Boundary terms in a cluster bound for the Hubbard model with exchange on a chain with triangles, four-rings and four sites per cell at n = 9/8

Spin-½ electrons move on an infinite one-dimensional lattice with sites A, B, C and D in each cell. Each cell's bonds, with the far end's cell offset in brackets, are of three types:
  α: A–B, A–D, B–D
  β: A–C, B–C, C–D
  γ: A–D(1), B–A(1), D–B(1)
Coordination numbers are 5 for A, B and D, and 3 for C.

  H = Σ_bonds [−t T_ij + J S_i·S_j] + Σ_sites U d_i,

with T_ij = Σ_σ (c†_iσ c_jσ + h.c.), n_i = n_i↑ + n_i↓, d_i = n_i↑ n_i↓ and S_i the spin at i. Here t = 1, J = 2 and U = 5. There are n = 9/8 electrons per site, or 9/2 per cell, and e is the ground-state energy per site.

Take the cluster A0 B0 C0 A1, with sites numbered 1 to 4 in that order. Sites are named by position, so B1 is site B of cell 1. Which equalities between the means of equivalent operators raise its lower bound on e most, starting from equal weights?

Bounds are rounded outwards (lower ones down, upper ones up). Gaps and percentages come from the printed numbers.

Averaging a ground state over the lattice's symmetries keeps its energy and gives equivalent terms equal means. The equivalent sites are A ~ B ~ D. So if a cluster operator h has the same total coefficient, for each type of term, as one cell of H − μ Σ n_i, then 4e − 4.5μ = ⟨h⟩, which is at least the lowest level λ of h over all sectors of particle number and Sᶻ. Each bound has its own best μ, and a cluster's means refer to a mixture of the lowest states of h with the right density. The cluster has the bonds α 12, β 13 23, γ 24. Equal weights give
  h = −3(T_12 + T_24) − 1.5(T_13 + T_23) + 5(d_1 + d_2 + d_3 + d_4) + 6(S_1·S_2 + S_2·S_4) + 3(S_1·S_3 + S_2·S_3) − μ[(n_1 + n_2 + n_3 + n_4)],
and e ≥ −2.2848 at μ ≈ 5.90. The largest sector has 36 states. Some of the means that should agree are (uncertified)
  d_1 0.202, d_2 0.133, d_4 0.206;
  T_13 0.964, T_23 0.170;
  S_1·S_3 −0.271, S_2·S_3 0.031;
  n_1 1.126, n_2 1.019, n_4 1.144.

Upper bounds come from trial states. Uncorrelated sites, filled at random so as to minimize just the on-site terms, have energy 0.625. A Hartree–Fock state in a doubled cell (local spins up to 0.43, hardly any net spin) gives e ≤ −0.4644. Matrix-product states of bond dimension 16, 40 and 100 give e ≤ −0.6981, −0.8080 and −0.8949. A gap is the distance from a lower bound to −0.8949, relative to the energy 0.625 + 0.8949 = 1.5199 gained over the uncorrelated sites.

If operators F and G are equivalent in the lattice, a multiple of F − G may be added to h, and the best one forces ⟨F⟩ = ⟨G⟩. We write X_ij = Σ_σ (c†_iσ c_jσ + h.c.) n_i,−σ, Y_ij = Σ_σ (c†_iσ c_jσ + h.c.)(n_i,−σ − n_j,−σ)² and R_kij = c†_k↑ c†_k↓ (c_i↓ c_j↑ + c_j↓ c_i↑) + h.c. For the five types of operator whose means disagree most, among simple ones on up to three orbitals, imposing just the most violated relation gives
  n_2 T_13 − n_1 T_23, with mean 0.900: e ≥ −2.2151;
  T_13 − T_23, with mean 0.794: e ≥ −2.1934;
  X_31 − X_32, with mean 0.571: e ≥ −2.2457;
  Y_13 − Y_23, with mean 0.498: e ≥ −2.2116;
  X_13 − X_23, with mean 0.477: e ≥ −2.2503.
Each step below makes such trials and keeps the best, reoptimizing all coefficients. An arrow is a translation, and ~ another symmetry.
step | F | G | their sites | ⟨F⟩, ⟨G⟩ before | both after | lower bound | its rise as a share of the starting gap
1 | T_13 | T_23 | A0 C0 ~ B0 C0 | 0.964, 0.170 | 0.352 | −2.1934 | 6.6%
2 | S_2·S_3 | S_1·S_3 | B0 C0 ~ A0 C0 | 0.070, −0.453 | −0.072 | −2.1075 | 6.2%
3 | n_4 | n_2 | A1 ~ B0 | 1.204, 1.015 | 1.074 | −2.0822 | 1.8%
4 | Y_23 | Y_13 | B0 C0 ~ A0 C0 | 0.266, 0.159 | 0.228 | −2.0728 | 0.7%
5 | d_2 | d_1 | B0 ~ A0 | 0.164, 0.096 | 0.163 | −2.0633 | 0.7%
6 | n_1 | n_4 | A0 → A1 | 1.098, 1.070 | 1.086 | −2.0584 | 0.4%
7 | X_21 | X_12 | B0 A0 ~ A0 B0 | 0.559, 0.488 | 0.531 | −2.0523 | 0.4%
8 | X_31 | X_32 | C0 A0 ~ C0 B0 | 0.419, 0.333 | 0.361 | −2.0444 | 0.6%
9 | X_24 | X_42 | B0 A1 ~ A1 B0 | 0.690, 0.624 | 0.650 | −2.0380 | 0.5%
10 | d_2 | d_4 | B0 ~ A1 | 0.166, 0.142 | 0.169 | −2.0285 | 0.7%
11 | X_14 | X_41 | A0 A1 ~ A1 A0 | −0.119, −0.191 | −0.167 | −2.0210 | 0.5%
12 | R_123 | R_213 | A0 B0 C0 ~ B0 A0 C0 | 0.108, 0.077 | 0.089 | −2.0184 | 0.2%
13 | d_2 d_3 | d_1 d_3 | B0 C0 ~ A0 C0 | 0.018, 0.009 | 0.017 | −2.0165 | 0.1%
14 | n_2 T_13 | n_1 T_23 | B0 A0 C0 ~ A0 B0 C0 | 0.446, 0.426 | 0.437 | −2.0156 | 0.1%
15 | d_1 T_23 | d_2 T_13 | A0 B0 C0 ~ B0 A0 C0 | 0.021, 0.012 | 0.016 | −2.0140 | 0.1%

Steps 4, 7, 8, 9, 11, 12, 13, 14 and 15 bring in operators that h did not contain. Rounded to three decimals, the final certificate, at μ = 4.809, adds to h
  −1.621(T_13 − T_23) + 1.362(S_2·S_3 − S_1·S_3) + 11.024(n_4 − n_2) − 0.463(Y_23 − Y_13) + 6.081(d_2 − d_1) + 6.278(n_1 − n_4) + 1.53(X_21 − X_12) + 0.839(X_31 − X_32) + 1.37(X_24 − X_42) + 3.441(d_2 − d_4) + 0.742(X_14 − X_41) + 0.733(R_123 − R_213) + 1.174(d_2 d_3 − d_1 d_3) + 1.459(n_2 T_13 − n_1 T_23) + 1.396(d_1 T_23 − d_2 T_13).
With 0, 1, 2, … electrons the lowest levels are about 0.00, −16.87, −25.97, −29.39, −29.697, −29.698, −29.698, −23.34, −18.47. The proved minimum gives e ≥ [−29.6982 + 4.809 × 4.5]/4 ≥ −2.0145. A separate certificate, not shown, has less rounded coefficients, and its own minimum over all particle numbers gives −2.0140.

Optimizing the weights of H's terms imposes 6 relations and gives −2.0686. Whole families, with P_ij = c†_i↑ c†_i↓ c_j↓ c_j↑ + h.c. and S_ij = ½ c†_i σ c_j + h.c. (σ being the Pauli matrices), add to that:
family | more relations | lower bound | share of that gap closed
+ X_ij | 5 | −2.0201 | 4.1%
+ n_i d_j | 5 | −2.0386 | 2.6%
+ P_ij | 1 | −2.0539 | 1.3%
+ Y_ij | 1 | −2.0560 | 1.1%
+ d_i d_j | 1 | −2.0635 | 0.4%
+ n_k S_i·S_j | 1 | −2.0657 | 0.2%
+ n_i n_j | 1 | −2.0658 | 0.2%
+ d_k S_i·S_j | 1 | −2.0663 | 0.2%
+ R_kij | 1 | −2.0666 | 0.2%
+ S_k·S_ij | 1 | −2.0668 | 0.2%
+ n_k T_ij | 1 | −2.0679 | 0.1%
+ the families on up to two orbitals together | 14 | −2.0159 | 4.5%
+ the families on up to three orbitals together | 20 | −2.0085 | 5.1%
The first eight families' largest mismatches at the optimized weights are X_31 0.468 against X_32 0.306; n_2 d_3 0.220 against n_1 d_3 0.192; P_23 0.023 against P_13 −0.014; Y_23 0.291 against Y_13 0.162; d_2 d_3 0.026 against d_1 d_3 0.001; n_2 S_1·S_3 −0.066 against n_1 S_2·S_3 −0.082; n_2 n_3 1.286 against n_1 n_3 1.267; d_2 S_1·S_3 −0.006 against d_1 S_2·S_3 −0.018.
The family d_k T_ij, with one relation, gains next to nothing alone and has no row. The last row took 0.2 s from a warm start, and the 15 chosen relations reach 98% of its gain over their starting point.

The gap 1.1136 of the best bound splits among the terms of H by the difference of their uncertified means:
term | coefficient per site | mean in the bound | in the best trial state | part of the gap
d_i on A, B and D | 3.75 | 0.1762 | 0.1487 | −0.1031
d_i on C | 1.25 | 0.2484 | 0.2081 | −0.0504
T_ij on α bonds | −0.75 | 0.9296 | 0.2777 | 0.4889
S_i·S_j on α bonds | 1.5 | −0.2555 | −0.1160 | 0.2093
T_ij on β bonds | −0.75 | 0.4949 | 0.5315 | −0.0275
S_i·S_j on β bonds | 1.5 | −0.0640 | −0.1068 | −0.0642
T_ij on γ bonds | −0.75 | 1.1987 | 0.5656 | 0.4748
S_i·S_j on γ bonds | 1.5 | −0.3555 | −0.2316 | 0.1859
These approximate parts add up to 1.1137.

Result: −2.0085 ≤ e ≤ −0.8949, a gap of 73%. The lower bound comes from adding the families on up to three orbitals together, by a separate certificate that is not shown. The best mean-field energy found, −0.4644, is too high by 0.4305 to 1.5441.